Proving Temple's hypothesis for ¹A₁, ³A₁ and ³B₂ in BH₂⁵⁺ (isosceles triangle with apex angle 120°, R = 2 bohr)

Two electrons move in the continuum around fixed nuclei: H(1) and H(2) are each a distance R from B, at an angle of 120°, where R = 2. In atomic units Ĥ = h₁ + h₂ + 1/r₁₂, with h = −∇²/2 − 1/r_H(1) − 5/r_B − 1/r_H(2). Energies omit the nuclear repulsion, 2·5/2 + 1/3.464 ≈ 5.289. The point group is C2v, with H(1) at (0, 1.73, −0.71), B at (0, 0, 0.29) and H(2) at (0, −1.73, −0.71). In each of the sectors ¹A₁ (totally symmetric), ³A₁ and ³B₂ (transforming like y), the levels are E₀ ≤ E₁ ≤ …, with each multiplet counted once. How much repulsion must a bound on E₁ keep for Temple's inequality to bound E₀?

Bounds are rounded outwards (lower ones and ρ down, upper ones up). Gaps and widths come from the printed numbers, and the gaps are rounded up.

For a normalized ψ of K symmetrized correlated Gaussians, λ = ⟨Ĥ⟩ is an upper bound and r = (Ĥ − λ)ψ is the residual. If λ < ρ ≤ E₁, then (Ĥ − E₀)(Ĥ − ρ) ≥ 0, which gives Temple's E₀ ≥ λ − ‖r‖²/(ρ − λ). Even with half its kinetic energy, h is certified to stay above −29. So with T the electrons' kinetic energy and any s > 0, Ĥ + c ≥ (T + s)/2 for c = 58 + s/2. Dividing the product by Ĥ + c discounts the residual's short wavelengths, and gives the weighted bound E₀ ≥ λ − μ(ρ + c)/(ρ − λ) for a certified μ ≥ 2⟨r|(T + s)⁻¹|r⟩. Both norms are rounded up far enough to cover the rounding of λ.

The states of h below −1.87 are counted by the eigenvalues above 1 of its Birman–Schwinger kernel. Expanding that in 1518 Sturmians, with a bound on the rest, shows that eigenvalue number 15 is at most 0.937, so there are only 14: 7×a₁ + 3×b₂ + 3×b₁ + a₂. Gaussian orbitals |i⟩ approximate those, and 7×a₁ + 4×b₂ + 3×b₁ + a₂ more, marked °, allow for correlation. Bounds on their residuals prove h ≥ Σ eᵢ|i⟩⟨i| − 1.87(1 − P), where P projects on all 29. These are the main ones used below, with their radius about the centre of charge, their mean inverse distance from each kind of centre (which shows where they sit) and their e:

orbital | √⟨r²⟩ | ⟨1/r_H(1)⟩ | ⟨1/r_B⟩ | e
1a₁ | 0.448 | 0.50 | 5.00 | −13.504
2a₁ | 1.13 | 0.60 | 1.21 | −4.288
1b₂ | 1.16 | 0.58 | 1.20 | −4.228
3a₁ | 1.3 | 0.43 | 1.28 | −3.978
2b₂ | 2.0 | 0.80 | 0.68 | −2.770
4a₁ | 2.0 | 0.79 | 0.67 | −2.691
5a₁ | 2.0 | 0.50 | 0.63 | −2.349
3b₂ | 2.3 | 0.43 | 0.61 | −2.187
7a₁ | 2.7 | 0.32 | 0.61 | −2.003
4b₂° | 2.1 | 0.73 | 0.84 | −1.176
9a₁° | 1.9 | 0.55 | 1.00 | −1.073
10a₁° | 1.9 | 0.41 | 1.19 | −0.710
6b₂° | 1.3 | 0.65 | 1.40 | −0.433
7b₂° | 0.73 | 0.51 | 3.50 | 5.435
14a₁° | 0.67 | 0.49 | 8.08 | 9.496

Without repulsion a configuration has its bare energy, the sum of its e. A state with an electron outside P is only known to lie above −13.504 − 1.87 = −15.374, a ceiling on every bound from these orbitals. Bazley's projection restores part of the repulsion: by Cauchy–Schwarz, 1/r₁₂ is at least the operator that is (Q r₁₂ Q)⁻¹ on a set Q of configurations and 0 elsewhere, so that replacement lowers every level. A bound is set either by an eigenvalue of the matrix inside Q or by something left outside. Q starts from the lowest two configurations. Each later step adds the lowest one outside if that holds the bound down, and otherwise the one that gains most at that step. The first few give a certificate: with their bare energies D on a diagonal and a rounded matrix M ≥ Q r₁₂ Q, completing squares in D + M⁻¹ − x leaves as many negative ones as there are eigenvalues below x. That is done with the exact M⁻¹ and shown rounded, without terms under 0.0005, and rounding M and x can leave it a little below the table's row for the same configurations. The conclusions use each table's last row, and not these short certificates. Each table also shows how far below λ the two bounds on E₀ fall with that ρ, rounded up.

¹A₁ has 14·15/2 (a₁⊗a₁) + 7·8/2 (b₂⊗b₂) + 6·7/2 (b₁⊗b₁) + 2·3/2 (a₂⊗a₂) = 157 configurations. With K = 64 (6.5 s), λ = −24.0316412, ‖r‖² = 4.36, s = 20, c = 68 and μ = 6.29×10⁻⁶.

added to Q | its bare energy | ρ set by | ρ | ρ − λ | Temple gap | weighted gap
nothing |  | 1a₁ 2a₁ | −17.792 | 6.2396412 | 0.699 | 0.0000507
(1a₁)² | −13.504 − 13.504 = −27.008 | 1a₁ 2a₁ | −17.792 | 6.2396412 | 0.699 | 0.0000507
1a₁ 2a₁ | −13.504 − 4.288 = −17.792 | 1a₁ 3a₁ | −17.482 | 6.5496412 | 0.666 | 0.0000486
1a₁ 3a₁ | −13.504 − 3.978 = −17.482 | Q's matrix | −16.927 | 7.1046412 | 0.614 | 0.0000453
1a₁ 4a₁ | −13.504 − 2.691 = −16.195 | Q's matrix | −16.905 | 7.1266412 | 0.612 | 0.0000451
1a₁ 9a₁° | −13.504 − 1.073 = −14.577 | Q's matrix | −16.884 | 7.1476412 | 0.610 | 0.0000450
1a₁ 5a₁ | −13.504 − 2.349 = −15.853 | Q's matrix | −16.869 | 7.1626412 | 0.609 | 0.0000450
all 157 |  | Q's matrix | −16.771 | 7.2606412 | 0.601 | 0.0000444

Dropping the repulsion already gives ρ > λ. For the first three, with x = −16.929:

rows of M | rows of M⁻¹, to four decimals | diagonal of D + M⁻¹ − x
0.438  −0.093  0.085 | 2.3515  0.1709  −0.1657 | −7.7275
−0.093  1.172  −0.111 | 0.1709  0.8740  0.0755 | 0.0110
0.085  −0.111  1.092 | −0.1657  0.0755  0.9363 | 0.3833

The quadratic form is about −7.727(v₁ − 0.022v₂ + 0.021v₃)² + 0.387(v₃ + 0.186v₂)² + 0.0014v₂². Outside Q nothing is below 1a₁ 4a₁ at −16.195, so E₁ ≥ −16.929, against the table's −16.927.

³A₁ has 14·13/2 (a₁⊗a₁) + 7·6/2 (b₂⊗b₂) + 6·5/2 (b₁⊗b₁) + 2·1/2 (a₂⊗a₂) = 128 configurations. With K = 256 (65 s), λ = −16.867974, ‖r‖² = 2.71, s = 20, c = 68 and μ = 5.25×10⁻⁶.

added to Q | its bare energy | ρ set by | ρ | ρ − λ | Temple gap | weighted gap
nothing |  | 1a₁ 3a₁ | −17.482 | −0.614026 | no bound | no bound
1a₁ 2a₁ | −13.504 − 4.288 = −17.792 | Q's matrix | −16.962 | −0.094026 | no bound | no bound
1a₁ 3a₁ | −13.504 − 3.978 = −17.482 | Q's matrix | −16.581 | 0.286974 | 9.45 | 0.000941
1a₁ 7a₁ | −13.504 − 2.003 = −15.507 | Q's matrix | −16.557 | 0.310974 | 8.72 | 0.000869
1a₁ 10a₁° | −13.504 − 0.710 = −14.214 | Q's matrix | −16.533 | 0.334974 | 8.10 | 0.000807
1a₁ 5a₁ | −13.504 − 2.349 = −15.853 | Q's matrix | −16.526 | 0.341974 | 7.93 | 0.000791
1a₁ 14a₁° | −13.504 + 9.496 = −4.008 | Q's matrix | −16.522 | 0.345974 | 7.84 | 0.000782
all 128 |  | Q's matrix | −16.469 | 0.398974 | 6.80 | 0.000679

In this order it takes two configurations to lift ρ above λ. For the first three, with x = −16.558:

rows of M | rows of M⁻¹, to four decimals | diagonal of D + M⁻¹ − x
1.205  −0.093  0.023 | 0.8352  0.0689  0.0012 | −0.3988
−0.093  1.133  −0.320 | 0.0689  0.9232  0.1238 | −0.0008
0.023  −0.320  2.374 | 0.0012  0.1238  0.4379 | 1.4889

The quadratic form is about 1.489(v₃ + 0.001v₁ + 0.083v₂)² − 0.399(v₁ − 0.172v₂)² + 0.0008v₂². Outside Q nothing is below 1a₁ 4a₁ at −16.195, so E₁ ≥ −16.558, against the table's −16.557.

³B₂ has 14·7 (a₁⊗b₂) + 6·2 (b₁⊗a₂) = 110 configurations. With K = 128 (19 s), λ = −16.724190, ‖r‖² = 2.95, s = 20, c = 68 and μ = 1.20×10⁻⁵.

added to Q | its bare energy | ρ set by | ρ | ρ − λ | Temple gap | weighted gap
nothing |  | 1a₁ 2b₂ | −16.274 | 0.450190 | 6.56 | 0.001379
1a₁ 1b₂ | −13.504 − 4.228 = −17.732 | 1a₁ 2b₂ | −16.274 | 0.450190 | 6.56 | 0.001379
1a₁ 2b₂ | −13.504 − 2.770 = −16.274 | Q's matrix | −15.716 | 1.008190 | 2.93 | 0.000623
1a₁ 4b₂° | −13.504 − 1.176 = −14.680 | 1a₁ 3b₂ | −15.691 | 1.033190 | 2.86 | 0.000608
1a₁ 3b₂ | −13.504 − 2.187 = −15.691 | Q's matrix | −15.679 | 1.045190 | 2.83 | 0.000601
1a₁ 7b₂° | −13.504 + 5.435 = −8.069 | Q's matrix | −15.672 | 1.052190 | 2.81 | 0.000597
1a₁ 6b₂° | −13.504 − 0.433 = −13.937 | Q's matrix | −15.665 | 1.059190 | 2.79 | 0.000593
all 110 |  | Q's matrix | −15.645 | 1.079190 | 2.74 | 0.000583

Dropping the repulsion already gives ρ > λ. For the first three, with x = −15.679:

rows of M | rows of M⁻¹, to four decimals | diagonal of D + M⁻¹ − x
1.123  −0.319  −0.125 | 0.9555  0.1852  0.1114 | −1.0975
−0.319  1.952  −0.509 | 0.1852  0.5863  0.1677 | −0.0087
−0.125  −0.509  1.918 | 0.1114  0.1677  0.5731 | 1.5721

The quadratic form is about 1.572(v₃ + 0.071v₁ + 0.107v₂)² − 1.105(v₁ − 0.157v₂)² + 0.0006v₂². Outside Q nothing is below 1a₁ 3b₂ at −15.691, so E₁ ≥ −15.691.

Below, E₀ is enclosed by λ and the smallest gap. Separate Ritz calculations bound E₁ from above. The width of E₀'s enclosure is given relative to the ionization energy (the ion's ground energy, from a separate trial function, less this level's upper bound: −13.500 + 24.031 = 10.531 for ¹A₁, −13.500 + 16.867 = 3.367 for ³A₁, −13.500 + 16.724 = 3.224 for ³B₂).

sector | leading configurations of E₀ → E₁ (uncertified) | E₀ | width | E₁ | E₁ − E₀
¹A₁ | (1a₁)² (98%) → 1a₁ 2a₁ (91%) | [−24.0316856, −24.0316412] | 0.00042% | [−16.771, −16.741] | [7.260, 7.291]
³A₁ | 1a₁ 2a₁ (92%) → 1a₁ 3a₁ (93%) | [−16.868653, −16.867974] | 0.020% | [−16.469, −16.454] | [0.398, 0.415]
³B₂ | 1a₁ 1b₂ (94%) → 1a₁ 2b₂ (95%) | [−16.724773, −16.724190] | 0.018% | [−15.645, −15.611] | [1.079, 1.114]

The second Ritz value of ψ's Gaussians, −16.416 in ¹A₁, is above E₁ and would be a false ρ. The lowest triplet is ³A₁, as the same methods give ³B₂ ≥ −16.724773, ³B₁ ≥ −16.514 and at least −15.374 in every other sector.